Ground-state phase diagram of the hard-core lattice gas on the sodalite net

The infinite sodalite net has sites (2,1,0), (1,2,0), (2,0,1), (0,2,1), (1,0,2), (0,1,2), repeated with periods (2,2,2), (2,−2,2) and (−2,2,2), with metric R² = x² + y² + z². Each site has an occupation n = 0 or 1, and H = Σ V nᵢnⱼ − Σ μ nᵢ, counting each pair once, with couplings labelled by symmetry class. No two particles may form a pair of class 1 or 2.

class | R² | example | pairs per site
1 | 2 | (2,1,0) to (1,2,0) | 2
2 | 4 | (2,−1,0) to (2,1,0) | 1
4 | 8 | (2,1,0) to (0,1,2) | 2
5 | 10 | (−2,1,0) to (1,2,0) | 4

Bound the ground-state energy per site, E₀, for all real V₄, V₅ and μ.

With spatial averages θ = ⟨n⟩ and P = ⟨nᵢnⱼ⟩, the energy per site is E = −μθ + 2V₄P₄ + 4V₅P₅. An inequality that holds in every state of a small cluster can be averaged over all the cluster's symmetry images. That makes it a linear constraint on these moments in any configuration, periodic or not. Below, a, b, c, … are the values on a cluster's sites, in order, and brackets give the classes of their pairs.

On the triangle a (2,−1,0), b (1,2,0), c (3,2,0) [bc excluded; ab, ac in class 5], the integer N = b+c−a has ⟨N⟩ = θ and ⟨N²⟩ = 3θ − 4P₅, so N(N−1) ≥ 0 gives L₁ = θ − 2P₅ ≥ 0.
On the tetrahedron a (1,−2,0), b (2,1,0), c (2,0,1), d (1,0,2) [bc, cd excluded; ac, bd in a further class 3, with R² = 6; ad in 4; ab in 5], N = b+c+d−a has ⟨N⟩ = 2θ and ⟨N²⟩ = 4θ − 2P₄ − 2P₅, so N(N−1) ≥ 0 gives L₂ = θ − P₄ − P₅ ≥ 0.
On the square a (2,0,−1), b (2,−1,0), c (2,1,0), d (2,0,1) [all pairs excluded], only one particle fits, so L₃ = 1 − 4θ ≥ 0.
On a (2,0,−1), b (2,−1,0), c (2,1,0), d (1,2,0), e (3,2,0), f (2,0,1), g (1,0,2), add these lines, whose means follow the arrows:
  g − (a + b + c + e + f) → −4θ
  −2dg → −2P₄
  2bd + ag + be → 4P₅
  ae + ef − (bg + cg) → 0, in class 3
Over 23 allowed states the least sum is −1, so L₄ = 1 − 4θ − 2P₄ + 4P₅ ≥ 0.
On a (2,0,−1), b (2,−1,0), c (2,1,0), d (1,2,0), e (2,0,1), f (0,2,1), g (1,0,2), k (0,1,2), add:
  d − (c + e + f + k) → −3θ
  ck + dg + ef → 3P₄
  −ag − 2bd → −3P₅
  cf + dk + ek + fg − (bg + de) − 2ad → 0, in class 3
Over 34 allowed states the least sum is −1, so L₅ = 1 − 3θ + 3P₄ − 3P₅ ≥ 0.
On a (2,0,−1), b (0,2,−1), c (2,−1,0), d (2,1,0), e (−1,2,0), f (1,2,0), g (3,2,0), k (2,3,0), l (2,0,1), m (0,2,1), o (1,0,2), p (0,1,2), add:
  6(g + k) + 3(a + b + c + e) − 4(d + f + l + m + o + p) → 0
  10lm + 7(dp + fo) + 6ab → 30P₄
  −3(ao + bp + cf + cg + de + ek) − 6(ak + bg + gm + kl) → −42P₅
  7(do + fp + lp + mo) + 4(dm + fl) − 3(af + bd + co + ep) − 6(ag + bk + gl + km) → 0, in class 3
  3(am + bl) − 3(cp + eo) → 0, in a further class 6, with R² = 12
  3(ae + bc) − 3(ap + bo) → 0, in a further class 7, with R² = 14
Over 142 allowed states the least sum is −4, so L₆ = 2 + 15P₄ − 21P₅ ≥ 0.
On a (2,0,−1), b (0,2,−1), c (2,−1,0), d (2,1,0), e (−1,2,0), f (1,2,0), g (3,2,0), k (2,3,0), l (0,−2,1), m (−2,0,1), o (2,0,1), p (0,2,1), r (0,−1,2), s (−1,0,2), t (1,0,2), u (0,1,2), add:
  l + m − (a + b + d + f + g + k) → −4θ
  −(cr + du + es + ft + lo + mp) − 2lm → −8P₄
  cg + ek − (os + pr) → 0, in class 5
  af + ag + bd + bk + go + kp − (cl + dt + em + fu + or + ps) → 0, in class 3
  dl + fm − (cs + er) → 0, in class 7
Over 792 allowed states the least sum is −2, so L₇ = 1 − 2θ − 4P₄ ≥ 0.
On a cluster of 24 sites, optimized weights (not listed), checked on all 14,577 allowed states, give L₈ = 4 − 14θ − 10P₄ + 9P₅ ≥ 0.
On a cluster of 24 sites, optimized weights (not listed), checked on all 14,577 allowed states, give L₉ = 11 − 40θ − 26P₄ + 28P₅ ≥ 0.
On a (0,−1,−2), b (−1,0,−2), c (1,0,−2), d (0,1,−2), e (0,−2,−1), f (−2,0,−1), g (2,0,−1), k (0,2,−1), l (−1,−2,0), m (1,−2,0), o (−2,−1,0), p (2,−1,0), r (−2,1,0), s (2,1,0), t (−1,2,0), u (1,2,0), v (0,−2,1), w (−2,0,1), β (2,0,1), γ (0,2,1), ζ (0,−1,2), η (−1,0,2), κ (1,0,2), ξ (0,1,2), add:
  −2(a + b + c + d + e + f + g + k + l + m + o + p + r + s + t + u + v + w + β + γ + ζ + η + κ + ξ) → −48θ
  −(ao + ap + bl + bt + cm + cu + dr + ds + ef + eg + fk + gk + lη + mκ + oζ + pζ + rξ + sξ + tη + uκ + vw + vβ + wγ + βγ) → −24P₄
  ak + av + bg + bw + cf + cβ + de + dγ + eζ + fη + gκ + kξ + lp + lr + mo + ms + ot + pu + ru + st + vξ + wκ + βη + γζ → 24P₅
Over 8,867 allowed states the least sum is −13, so L₁₀ = 13 − 48θ − 24P₄ + 24P₅ ≥ 0.

These, with the obvious P₄ ≥ 0 and P₅ ≥ 0, enclose a polytope with 11 vertices. As E is linear, its least value at a vertex bounds E₀ from below.

vertex | k with Lₖ = 0 | θ | P₄ | P₅ | E
I | 1, 2 | 0 | 0 | 0 | 0
II | 3, 5 | 1/4 | 0 | 1/12 | (4V₅ − 3μ)/12
III | 3, 4 | 1/4 | 0 | 0 | −μ/4
IV | 2, 4, 7, 8, 9 | 1/6 | 1/6 | 0 | (2V₄ − μ)/6
V | 1, 2, 3, 7 | 1/4 | 1/8 | 1/8 | (V₄ + 2V₅ − μ)/4
VI | 3, 7, 8, 10 | 1/4 | 1/8 | 1/12 | (3V₄ + 4V₅ − 3μ)/12
VII | 3, 4, 9, 10 | 1/4 | 1/12 | 1/24 | (2V₄ + 2V₅ − 3μ)/12
VIII | 1, 3, 5, 6 | 1/4 | 1/24 | 1/8 | (V₄ + 6V₅ − 3μ)/12
IX | 8, 9, 10 | 71/288 | 1/9 | 1/16 | (64V₄ + 72V₅ − 71μ)/288
X | 5, 6 | 5/21 | 0 | 2/21 | (8V₅ − 5μ)/21
XI | 1, 6 | 4/21 | 0 | 2/21 | (8V₅ − 4μ)/21

Periodic structures realize these:
I: the empty lattice.
II: particles only at (2,0,−1), (1,2,0), (0,1,2), with periods (2,2,2), (2,−2,2), (4,0,−4) (12-site cell, space group C2).
III: particles only at (3,2,0), (0,1,2), (2,0,3), with periods (4,0,0), (0,4,0), (0,0,4) (12-site cell, space group R32).
IV: particles only where z ≡ 1 mod 4 (12-site cell, space group P4/nmm).
V: particles only at (2,1,0), (−1,2,0), (0,−2,1), (−2,0,1), (3,0,2), (0,1,2), with periods (4,4,0), (4,0,4), (0,4,4) (24-site cell, space group R-3c).
VI: particles only at (2,1,0), (−1,2,0), (−2,0,1), (3,0,2), (0,1,2), (0,2,5), with periods (0,4,0), (4,0,4), (4,0,−4) (24-site cell, space group P2/c).
VII: particles only at (3,0,−2), (0,2,−1), (2,1,0), (0,1,2), (2,0,3), (3,2,4), with periods (4,0,0), (0,4,0), (0,0,8) (24-site cell, space group C2/c).
VIII: particles only at (1,−2,0), (2,1,0), (−2,0,1), (0,2,1), (0,−1,2), (3,0,2), with periods (4,4,0), (4,0,4), (0,4,4) (24-site cell, space group Iba2).

No structure was found for IX, X or XI, so the bounds do not meet everywhere. At μ = −1, V₄ = 1, V₅ = −1, for example, XI and VIII give −4/21 ≤ E₀ ≤ −1/6, a gap of 3.6% of the range of the realized vertices' energies, −1/6 to 1/2. A realized vertex is a ground state wherever no adjacent vertex (in brackets) is lower, for example:
II: V₅ ≤ 0 (III), V₄ + 2V₅ ≥ 0 (VIII), 4V₅ + μ ≥ 0 (X).
III: μ ≥ 0 (I), V₅ ≥ 0 (II), 4V₄ + μ ≥ 0 (IV), V₄ + V₅ ≥ 0 (VII).
IV: μ ≥ 2V₄ (I), 4V₄ + μ ≤ 0 (III), 6V₅ ≥ V₄ + μ (V), 4V₅ ≥ V₄ + μ (VI), 2V₅ ≥ 2V₄ + μ (VII), 72V₅ ≥ 32V₄ + 23μ (IX).
V: μ ≥ V₄ + 2V₅ (I), V₄ + μ ≥ 6V₅ (IV), V₅ ≤ 0 (VI), V₄ ≤ 0 (VIII).
VI: V₄ + μ ≥ 4V₅ (IV), V₅ ≥ 0 (V), V₄ + 2V₅ ≤ 0 (VII), μ ≥ 8V₄ + 24V₅ (IX).
VII: V₄ + V₅ ≤ 0 (III), 2V₄ + μ ≥ 2V₅ (IV), V₄ + 2V₅ ≥ 0 (VI), 16V₄ + 24V₅ + μ ≥ 0 (IX).
VIII: V₄ + 2V₅ ≤ 0 (II), V₄ ≥ 0 (V), μ ≥ 7V₄ + 10V₅ (X), 5μ ≥ 7V₄ + 10V₅ (XI).

The last table starts from the box in which each moment has its own range, and admits the Lₖ by cluster size. It counts the region's vertices and those that a structure realizes. The searches whose results were kept took 2 s.

inequalities | vertices | realized | relative volume
none | 8 | 1 | 624
up to 3 sites | 6 | 1 | 156
up to 4 sites | 5 | 3 | 1.22
up to 7 sites | 6 | 4 | 1.04
up to 8 sites | 8 | 6 | 1.033
up to 12 sites | 9 | 6 | 1.029
up to 16 sites | 9 | 6 | 1.01
up to 24 sites | 11 | 8 | 1.00